Quantum free energy of a two-particle Fermi–Pasta–Ulam chain at T = 1

With ħ and Boltzmann's constant 1, H = (p_x² + p_y²)/2 + V on the whole plane, and V = (1/2)x² − (1/2)xy + (1/2)y² + 4x⁴ + 4y⁴ + 4(x − y)⁴. Bound F = −T ln Z, where Z = tr e^(−H/T).

Bounds are rounded outwards (lower ones down, upper ones up), and the gaps between them come from the printed numbers, unless stated otherwise.

Expanded, V = 8x⁴ − 16x³y + 24x²y² − 16xy³ + 8y⁴ + (1/2)x² − (1/2)xy + (1/2)y².

Take a Gaussian state centred at 0 with covariances [3/20, 1/20; 1/20, 3/20] in position and [17/8, −1/2; −1/2, 17/8] in momentum. By Wick, ⟨x⁴⟩ = 27/400, ⟨x³y⟩ = 9/400, ⟨x²y²⟩ = 11/400, ⟨xy³⟩ = 9/400, ⟨y⁴⟩ = 27/400, ⟨x²⟩ = 3/20, ⟨xy⟩ = 1/20 and ⟨y²⟩ = 3/20, so ⟨H⟩ = 17/8 + 27/50 − 9/25 + 33/50 − 9/25 + 27/50 + 3/40 − 1/40 + 3/40 = 327/100. The covariances' product has eigenvalues (n + ½)² = 21/80, 13/40, and those Bose occupations give the entropy S = Σ[(n + 1)ln(n + 1) − n ln n] ≈ 0.32546. Any state has ⟨H⟩ − TS ≥ F (Gibbs–Bogoliubov), so F ≤ 2.9446.

Oscillator states |n,m⟩ of frequencies 13/3 and 13/3 have ⟨H⟩ = (108/169)n² + (216/169)nm + (108/169)m² + (1805/507)n + (1805/507)m + 1643/507, whose lowest values are 3.241, 7.440, 7.440, 12.917, 12.917, 12.917. By Peierls's inequality their Boltzmann factors sum to at most Z, so all those with n, m ≤ 17 together give F ≤ 3.2109.

From below, V = (9/2)x² − (9/2)xy + (9/2)y² − 3/4 + P with P = 4(x² − 1/4)² + 4(y² − 1/4)² + 4(x² − 2xy + y² − 1/4)² ≥ 0. Dropping P lowers every level, and leaves a harmonic well with floor −3/4, Hessian [9, −9/2; −9/2, 9] and ω² = 9/2, 27/2. The floor plus Σ T ln(2 sinh(ω/2T)), about −0.75000 + 0.93297 + 1.81142, gives F ≥ 1.9943.

Golden–Thompson, tr e^(A+B) ≤ tr e^A e^B, puts F above its classical value: Z ≤ (T/2π) ∫e^(−V/T). The first factor is 0.159155, and interval arithmetic puts the integral at most 1.0317, so F ≥ 1.8066.

Jensen's inequality for paths about their centroid (Feynman–Hibbs) smears V with variance 1/(12T) = 1/12 into 8x⁴ − 16x³y + 24x²y² − 16xy³ + 8y⁴ + (13/2)x² − (17/2)xy + (13/2)y² + 7/12. The same formula then bounds Z from below, with an integral of at least 0.26848, so F ≤ 3.1529.

Another split, picked for its gap in a larger basis, is V = (33/2)x² − (33/2)xy + (33/2)y² − 12 + P with P = 4(x² − 1)² + 4(y² − 1)² + 4(x² − 2xy + y² − 1)². Now keep P, and let Π project on the harmonic well's states of few quanta. The levels of ΠHΠ bound F from above. Replacing P by the smaller PΠ(ΠPΠ)⁻¹ΠP (Bazley–Fox) bounds it from below, and changes only finitely many harmonic levels, so the rest sum exactly. Gaps are relative to the estimated mean energy above V's minimum, Δ ≈ 3.20.
quanta | states | F ≥ | F ≤ | gap/Δ | time
1 | 3 | 1.064 | 3.254 | 68% | <0.01 s
2 | 6 | 2.741 | 2.923 | 5.7% | <0.01 s
4 | 15 | 2.8899 | 2.8942 | 0.13% | <0.01 s
6 | 28 | 2.89111 | 2.89158 | 0.015% | 0.01 s
8 | 45 | 2.891235 | 2.891275 | 0.0013% | 0.02 s
12 | 91 | 2.8912455 | 2.8912462 | 2.2×10⁻⁵% | 0.04 s
With 15 states the first levels lie in [2.970, 2.974], [5.58, 5.60], [7.91, 7.98], [8.73, 8.77], [11.05, 11.15], [11.63, 12.65]. With the first split, 45 states would leave an unrounded gap of 0.079% of Δ. That split's harmonic bound beats the first row's lower bound.

These are the bounds on F over a range of temperatures, with each simple method's parameters chosen anew.
T | harmonic: F ≥ | classical: F ≥ | 91 states | Gaussian: F ≤ | Peierls: F ≤ | Hibbs: F ≤
2 | 1.005 | 1.478 | [2.234, 2.235] | 2.334 | 2.756 | 2.294
1 | 1.994 | 1.806 | [2.891, 2.892] | 2.945 | 3.211 | 3.153
1/2 | 2.161 | 1.442 | [2.968, 2.969] | 3.013 | 3.241 | 4.358
1/4 | 2.176 | 0.994 | [2.971, 2.972] | 3.015 | 3.241 | 9.930